Building a superpotential for the field of an exponential charge, one function at a time

In the continuum in three dimensions, H = −½∇² + V(r) in atomic units, with V(r) = −1/r + (1/r + 0.25)e^(−0.5r). Bound the lowest level E with ℓ = 2 and with ℓ = 4 by factorizing H. Errors are relative to the binding energy.

Bounds are rounded outwards (lower ones down, upper ones up). Errors come from the printed numbers, unless stated otherwise.

For ℓ = 2 and any φ(r), let A = d/dr − 3/r + φ. On reduced radial functions H = ½A†A + L, where L = V + ½(φ′ + 6φ/r − φ²), so E ≥ inf L (Barta), as A†A ≥ 0. If the solution of Au = 0 has a finite norm and energy, it gives the upper bound ⟨L⟩. Maximizing inf L is a convex problem. Of 27 candidate terms, each step adds the one that does best and can be rounded and proved in interval arithmetic, with near ties going to the shorter formula. A few of the others, picked by rank, are compared with it, using unrounded and uncertified optima. The tables give each step's bounds, L at a few radii, and the time to round and prove the lower bound. Errors are measured from the middle of the node count's interval.

1. Alone, r/√(4 + r²) leaves an error of 5.3%. Using a constant instead would make it 1.2 times as large, and using r e^(−0.1r) instead would make it 1.6 times as large. With φ = 0.3r/√(4 + r²), L = −1/r + 1.05/√(4 + r²) + e^(−0.5r)/r + 0.25e^(−0.5r) − 0.045r²/(4 + r²) − 0.15r²/(4 + r²)^(3/2) ≥ −0.0522, tightest at r ≈ 11. Here u = r³ exp(−0.3√(4 + r²)).
2. Adding r e^(−0.05r) removes 79% of the error. That gain would be about as large with r/(400 + r²), under 1% with 1/√r and under 1% with a constant. With φ = 0.17r/√(4 + r²) + 0.0179r e^(−0.05r), L = −1/r + 0.06265e^(−0.05r) − 0.0004475r e^(−0.05r) − 0.000160205r²e^(−0.1r) + 0.595/√(4 + r²) − 0.003043r²e^(−0.05r)/√(4 + r²) + e^(−0.5r)/r + 0.25e^(−0.5r) − 0.01445r²/(4 + r²) − 0.085r²/(4 + r²)^(3/2) ≥ −0.05013, tightest at r ≈ 8.2 and 19. Here u = r³ exp(−0.17√(4 + r²) + 7.16e^(−0.05r) + 0.358r e^(−0.05r)).
3. Adding r e^(−0.5r) removes 62% of the error. That gain would be 88% as large with r e^(−0.01r²), 8.6% with 1/(20 + r) and under 1% with a constant. With φ = 0.19r/√(4 + r²) + 0.01483r e^(−0.05r) − 0.052r e^(−0.5r), φ′ = 0.76/(4 + r²)^(3/2) + 0.0007415(20 − r)e^(−0.05r) + 0.026(r − 2)e^(−0.5r) and L ≥ −0.04979, tightest at r ≈ 8.1 and 17.
4. Adding a constant removes 64% of the error. That gain would be about as large with 1/r. With φ = 0.197r/√(4 + r²) + 0.0128r e^(−0.05r) − 0.081r e^(−0.5r) + 0.00604, φ′ = 0.788/(4 + r²)^(3/2) + 0.00064(20 − r)e^(−0.05r) + 0.0405(r − 2)e^(−0.5r) and L ≥ −0.049655, tightest at r ≈ 0.47, 6.1 and 14.
5. Adding r/√(100 + r²) removes 78% of the error. That gain would be 86% as large with 1/(2 + r). With φ = 0.193r/√(4 + r²) + 0.0025r e^(−0.05r) − 0.076r e^(−0.5r) + 0.0054 + 0.09488r/√(100 + r²), φ′ = 0.772/(4 + r²)^(3/2) + 0.000125(20 − r)e^(−0.05r) + 0.038(r − 2)e^(−0.5r) + 9.488/(100 + r²)^(3/2) and L ≥ −0.049597, tightest at r ≈ 11 and 19.

A validated node count gives −0.0495806468 < E < −0.0495806467.
step | lower | error | upper | error | L(4) | L(8) | L(12) | L(17) | L(30) | time
1 | −0.0522 | 5.3% | −0.04913 | 0.91% | −0.0104 | −0.0503 | −0.0520 | −0.0504 | −0.0482 | 20 ms
2 | −0.05013 | 1.1% | −0.049556 | 0.050% | −0.03686 | −0.05012 | −0.04974 | −0.05004 | −0.04726 | 30 ms
3 | −0.04979 | 0.42% | −0.0495763 | 0.0088% | −0.04506 | −0.04978 | −0.04966 | −0.04978 | −0.04698 | 70 ms
4 | −0.049655 | 0.15% | −0.0495774 | 0.0065% | −0.049276 | −0.049646 | −0.049651 | −0.049595 | −0.04676 | 80 ms
5 | −0.049597 | 0.033% | −0.049580600 | 0.000094% | −0.049283 | −0.049580 | −0.049593 | −0.049591 | −0.049263 | 0.1 s

Refitting without one term multiplies the final unrounded error by 3.4 (r/√(4 + r²)), 3.9 (r e^(−0.05r)), 36 (r e^(−0.5r)), 12 (a constant) and 4.9 (r/√(100 + r²)). At step 2 the dual optimum (uncertified), the lowest-energy distribution that these terms can't rule out, puts probabilities 0.576 and 0.424 at r ≈ 8.20 and 18.8. Its ⟨r⟩ ≈ 12.7 and ⟨V⟩ ≈ −0.0892 compare with the true 12.4 and −0.0879.

For ℓ = 4, L = V + ½(φ′ + 10φ/r − φ²).

1. Alone, a constant leaves an error of 0.22%. Using 1/(100 + r) instead would make it 20 times as large, and using e^(−0.01r) instead would make it 25 times as large. With φ = 0.2, L = −0.02 + e^(−0.5r)/r + 0.25e^(−0.5r) ≥ −0.02, tightest at r = ∞. Here u = r⁵ exp(−0.2r).
2. Adding e^(−0.2r) removes 67% of the error. That gain would be 58% as large with r e^(−0.2r). With φ = 0.1996 − 0.05e^(−0.2r), L = −0.002/r − 0.01992008 − 0.25e^(−0.2r)/r + 0.01498e^(−0.2r) − 0.00125e^(−0.4r) + e^(−0.5r)/r + 0.25e^(−0.5r) ≥ −0.019971, tightest at r ≈ 32. Here u = r⁵ exp(−0.1996r − 0.25e^(−0.2r)).
3. Adding r e^(−0.2r) removes 21% of the error. That gain would be 51% as large with r e^(−0.04r²). With φ = 0.1994 − 0.08e^(−0.2r) + 0.00154r e^(−0.2r), L = −0.003/r − 0.01988018 − 0.4e^(−0.2r)/r + 0.032422e^(−0.2r) − 0.000461076r e^(−0.2r) − 0.0032e^(−0.4r) + 0.0001232r e^(−0.4r) − 0.0000011858r²e^(−0.4r) + e^(−0.5r)/r + 0.25e^(−0.5r) ≥ −0.019968, tightest at r ≈ 15 and 28.

A validated node count gives −0.019956810 < E < −0.019956809.
step | lower | error | upper | error | L(10) | L(19) | L(27) | L(36) | L(50) | time
1 | −0.02 | 0.22% | −0.0199545 | 0.012% | −0.01764 | −0.019977 | −0.020000 | −0.020000 | −0.020000 | 3 ms
2 | −0.019971 | 0.071% | −0.01995649 | 0.0016% | −0.019141 | −0.019963 | −0.019968 | −0.019970 | −0.019960 | 20 ms
3 | −0.019968 | 0.056% | −0.01995668 | 0.00065% | −0.019510 | −0.019958 | −0.019968 | −0.019960 | −0.019940 | 40 ms

At step 3 the dual optimum (uncertified), the lowest-energy distribution that these terms can't rule out, puts probabilities 0.13 and 0.87 at r ≈ 14.4 and 28.3. Its ⟨r⟩ ≈ 26.5 and ⟨V⟩ ≈ −0.0397 compare with the true 27.6 and −0.0397.

These factorizations alone put the excitation energy between 0.029612 and 0.029641.